¹²⁷Sn in the d5/2–g7/2–s1/2–d3/2–h11/2 shell model with a surface delta force, spin 11/2

¹²⁷Sn is modelled as 27 neutrons outside an inert ¹⁰⁰Sn core, in the finite basis of the orbits 1d5/2, 0g7/2, 2s1/2, 1d3/2 and 0h11/2 at ε = 0, 0.2, 2.4, 2.6 and 3 MeV. They interact only through the surface delta force −4πA δ(Ω₁₂), with all radial integrals set to 1 and A = 0.25 MeV. Bound E, the lowest of the 1,635 levels with spin I = 11/2 and either parity.

Bounds are rounded outwards (lower ones down, upper ones up). Gaps come from the printed numbers, and each set of other percentages is rounded to sum to 100%, counting any unlisted rest.

Some diagonal elements of the interaction V, in MeV:
s1/2–s1/2, J = 0: −0.25
s1/2–d3/2, J = 1, 2: 0, −0.20
s1/2–h11/2, J = 5, 6: −0.27, 0
d3/2–d3/2, J = 0, 2: −0.50, −0.10
d3/2–h11/2, J = 4…7: 0, −0.10, 0, −0.32
h11/2–h11/2, J = 0, 2, 4, 6, 8, 10: −1.50, −0.37, −0.20, −0.12, −0.08, −0.05
Between J = 0 pairs in d5/2, g7/2, s1/2, d3/2, h11/2, V ≈ [−0.75, −0.87, −0.43, −0.61, −1.06; −0.87, −1.00, −0.50, −0.71, −1.22; −0.43, −0.50, −0.25, −0.35, −0.61; −0.61, −0.71, −0.35, −0.50, −0.87; −1.06, −1.22, −0.61, −0.87, −1.50].

Average over all determinants of (d5/2)⁶ (g7/2)⁸ (s1/2)² (d3/2)⁴ (h11/2)⁷. Pair counts times means of the unrounded V are 15·(−0.150) for d5/2–d5/2, 48·(−0.125) for d5/2–g7/2, 12·(−0.125) for d5/2–s1/2, 24·(−0.125) for d5/2–d3/2, 42·(−0.125) for d5/2–h11/2, 28·(−0.143) for g7/2–g7/2, 16·(−0.125) for g7/2–s1/2, 32·(−0.125) for g7/2–d3/2, 56·(−0.125) for g7/2–h11/2, 1·(−0.250) for s1/2–s1/2, 8·(−0.125) for s1/2–d3/2, 14·(−0.125) for s1/2–h11/2, 6·(−0.167) for d3/2–d3/2, 28·(−0.125) for d3/2–h11/2 and 21·(−0.136) for h11/2–h11/2. With Σε = 37.8, this centroid, taken without regard to spin, is −7.56.

H is the sum over 351 pairs of V + (ε₁ + ε₂)/26, whose lowest eigenvalues are at least −3.876 (J = 0⁺), −1.920 (J = 2⁺), −1.087 (J = 4⁺), −0.584 (J = 3⁻) and −0.558 (J = 5⁻). So E ≥ 351·(−3.876) ≥ −1360.48. By Sasaki's bound one pair state holds at most (27 − 1)/2 = 13 pairs, so filling the multiplets gives E ≥ 13·(−3.876) + 65·(−1.920) + 117·(−1.087) + 91·(−0.584) + 65·(−0.558) ≥ −391.79.

Minimizing ⟨H⟩ over two-body density matrices that obey necessary conditions gives a lower bound. Coupled to good angular momentum, the matrix has 160 entries, with ⟨I²⟩ = 143/4 (which fixes the spin only on average). D, Q and G require ⟨O†O⟩ ≥ 0 for O = aa, a†a† and a†a, and T1 and T2 require ⟨O†O + OO†⟩ ≥ 0 for a†a†a† and a†a†a, in blocks labelled by the rank and parity of O. Where a row's optimum clearly violates a block not yet imposed, one is named.
conditions | blocks, largest size | E ≥ | gap | violated eigenvalue | time
D | 17, 9 | −827.09 | 22415% | G(1⁺): −28 | 80 ms
DQ | 34, 9 | −27.88 | 458% | G(1⁺): −0.67 | 0.1 s
DG | 37, 14 | −12.93 | 48% | Q(0⁺): −0.38 | 0.2 s
DQG | 54, 14 | −12.42 | 34% | T2(7/2⁻): −0.036 | 0.2 s
+T1 | 81, 37 | −12.42 | 34% | T2(7/2⁻): −0.036 | 1 s
+T2 | 112, 118 | −12.15 | 26% | – | 17 s
From above, diagonalization in the better parity sector (4,601 states, 3 s) gives −11.20. So −12.15 ≤ E ≤ −11.20 MeV, with the lower bound from the +T2 row, whose own certificate isn't printed. Gaps to that upper bound are shares of 3.64 MeV, the trial state's gain below the centroid.

In the trial state, the DQG certificate's squares make up its gap of 1.22 MeV (G 96%, Q 4%). Of its 20 G blocks, these matter most. Listed, from unrounded values, are the lowest eigenvalue at the DQ optimum, the MeV lost if the block is dropped, its squares' value in the trial state, and the main transitions in its leading square.
block | eigenvalue | loss | value | transitions
(1⁺) | −0.67 | 0.47 | 0.02 | 28% g7/2→d5/2, 24% d5/2→g7/2, 21% g7/2→g7/2
(3⁺) | −0.63 | 0.35 | 0.15 | 32% g7/2→g7/2, 23% d3/2→g7/2, 11% s1/2→g7/2
(4⁻) | −0.30 | 0.21 | 0.17 | 33% h11/2→d3/2, 32% h11/2→g7/2, 20% d3/2→h11/2
(6⁻) | −0.31 | 0.13 | 0.15 | 24% h11/2→d5/2, 23% h11/2→g7/2, 21% h11/2→s1/2
(2⁻) | −0.17 | 0.11 | 0.05 | 91% h11/2→g7/2, 9% g7/2→h11/2
(5⁺) | −0.36 | 0.062 | 0.26 | 78% h11/2→h11/2, 10% g7/2→g7/2, 9% d5/2→d5/2
(7⁺) | −0.22 | 0.054 | 0.21 | 93% h11/2→h11/2, 7% g7/2→g7/2
(2⁺) | −0.65 | 0.033 | 0.002 | 25% d3/2→g7/2, 22% g7/2→d5/2, 19% d5/2→g7/2

The orbits' occupations (uncertified), and the number of pairs in the fullest J = 0 state:
optimum | d5/2 | g7/2 | s1/2 | d3/2 | h11/2 | pairs
DQ | 5.50 | 7.42 | 1.55 | 3.16 | 9.38 | 7.31
DQG | 5.83 | 7.75 | 1.71 | 3.28 | 8.43 | 2.56
+T1 | 5.83 | 7.75 | 1.71 | 3.28 | 8.43 | 2.56
+T2 | 5.84 | 7.77 | 1.74 | 3.26 | 8.39 | 2.43
diagonalization | 5.87 | 7.81 | 1.75 | 3.37 | 8.21 | 2.11

With ⟨H⟩ ≤ −11.2 added, the last rung proves that the lowest state has, on average, 5.24 to 6.00 nucleons in d5/2, 7.03 to 8.00 in g7/2, 0.68 to 2.00 in s1/2, 1.88 to 4.00 in d3/2 and 7.25 to 9.96 in h11/2.